Enclosing the natural occupation numbers of quartet BC

BC has a bond of 1.48 Å, with z pointing from B to C. Ĥ is the Coulomb Hamiltonian of 7 electrons (4 more are frozen) in 8 orbitals: 3σ² 4σ² 5σ¹ 1π² of Hartree–Fock (ROHF) in cc-pVTZ, and the 3 virtual combinations closest to the STO-3G space. Its rounded integrals define a finite-basis problem, not the continuum one. Energies are in mEh, with totals counted from E(ROHF) = −62.321 Eh. The spin-averaged Fock levels are 3σ −876 (64% on C), 4σ −445 (59% on B), 5σ −214 (54% on C), 1π −193 (75% on C), 2π 252 (75% on B) and 6σ 742 (57% on B). Percentages are uncertified weights of orbitals on atoms and, below, of vectors in excitations i → a of the ROHF determinant (only the largest are listed).

ψ is the lowest of 352 ⁴A₂ states (in C₂v), and n₁ ≥ … ≥ n₈ are the eigenvalues of its spin-summed one-electron density matrix. Given sharp floors L under its energy and β under the next level, bound them from the energies E and occupations of trial states φ: configuration interaction truncated by excitation rank. Bounds are rounded outwards. Widths are taken from the printed bounds; other table entries, intermediate steps and diagnostics use unrounded values.

As an exception, sums of occupations come from their rounded bounds. The margin (±) from Weyl's inequality is rounded up.

The second ⁴A₂ level (78% 4σ → 5σ), rounded down, is β = −1. A verified Cholesky factorization of Ĥ − β plus a rank-one term proves that only ψ lies below it (this step needs the whole matrix, and is not timed below). A converged Temple bound gives L ≈ −84.820. By Eckart, the angle between φ and ψ has sin²θ ≤ (E − L)/(β − L). Half of any orbital's occupation is a probability, sin²α, and no measurement separates two states by more than their angle, so α moves by at most θ. By min–max this holds for each n_k.

CISDT lies 1.6345 above L, so θ ≤ arcsin √(1.6345/83.820) ≈ 0.141. Its n₆ = 0.0506 has α = 0.1597, so ψ's lies between 2 sin²(0.1597 − θ) and 2 sin²(0.1597 + θ), in [0.0007, 0.1745]. Its n₂ = 1.9167 has α = 1.3653, so ψ's lies between 2 sin²(1.3653 − θ) and 2 sin²(1.3653 + θ), in [1.770, 1.992]. Weyl's inequality with the trace distance gives only n₆ = 0.0506 ± 0.280, which does not even prove it positive. The last column divides by the uncertified true n₆ = 0.0533.
φ | dimension | ms to find φ | E − L | θ ≤ | true θ (uncertified) | n₂ of φ | of ψ | n₆ of φ | of ψ | width/n₆
ROHF | 1 | <0.1 | 84.8 | no bound | – | – | – | – | – | –
CIS | 14 | 0.3 | 74.5 | 1.24 | 0.38 | 1.9899 | [0.141, 2] | 0.0108 | [0, 1.862] | 35
CISD | 83 | 0.6 | 5.81 | 0.267 | 0.082 | 1.9204 | [1.594, 2] | 0.0457 | [0, 0.330] | 6.2
CISDT | 220 | 3 | 1.63 | 0.141 | 0.031 | 1.9167 | [1.770, 1.992] | 0.0506 | [0.0007, 0.1745] | 3.3
CISDTQ | 330 | 6 | 0.0279 | 0.0183 | 0.0031 | 1.9126 | [1.897, 1.927] | 0.0532 | [0.042, 0.066] | 0.45

With CISDTQ's θ ≤ 0.0183:
occupation | φ's natural orbital | in φ | α | in ψ
n₁ | 99% 3σ | 1.9767 | 1.4626 | [1.968, 1.984]
n₂ | 94% 4σ | 1.9126 | 1.3602 | [1.897, 1.927]
n₃ | 94% 5σ | 1.0311 | 0.8009 | [0.994, 1.068]
n₄, n₅ | 99% 1π | 0.9768 | 0.7738 | [0.940, 1.014]
n₆, n₇ | 99% 2π | 0.0532 | 0.1638 | [0.042, 0.066]
n₈ | 100% 6σ | 0.0198 | 0.0996 | [0.013, 0.028]

The weak occupations, from n₆ on, add up to [0.097, 0.160], while 7 less the others gives [0.00, 0.27]. Between 0.02 and 1.98, a common rule for choosing active orbitals, lie n₂ to n₇, and n₁ and n₈ remain undecided. Lowering L by 0.1 would widen n₆ to [0.030, 0.082], by 1 to [0.005, 0.147] and by 10 to [0, 0.455].

Varying B–C, with new orbitals, CISDTQ gives:
B–C | E − L | β − L | θ ≤ | n₂ of φ | of ψ | n₆ of φ | of ψ
1.30 Å | 0.0142 | 72 | 0.0141 | 1.9290 (4σ) | [1.918, 1.939] | 0.0440 (2π) | [0.036, 0.053]
1.48 Å | 0.0279 | 84 | 0.0183 | 1.9126 (4σ) | [1.897, 1.927] | 0.0532 (2π) | [0.042, 0.066]
1.70 Å | 0.0331 | 93 | 0.0189 | 1.8878 (4σ) | [1.869, 1.905] | 0.0639 (2π) | [0.051, 0.078]
2.00 Å | 0.0443 | 108 | 0.0204 | 1.8854 (4σ) | [1.865, 1.904] | 0.0665 (2π) | [0.052, 0.082]
2.40 Å | 0.0388 | 92 | 0.0206 | 1.8918 (4σ) | [1.872, 1.910] | 0.0717 (6σ) | [0.057, 0.088]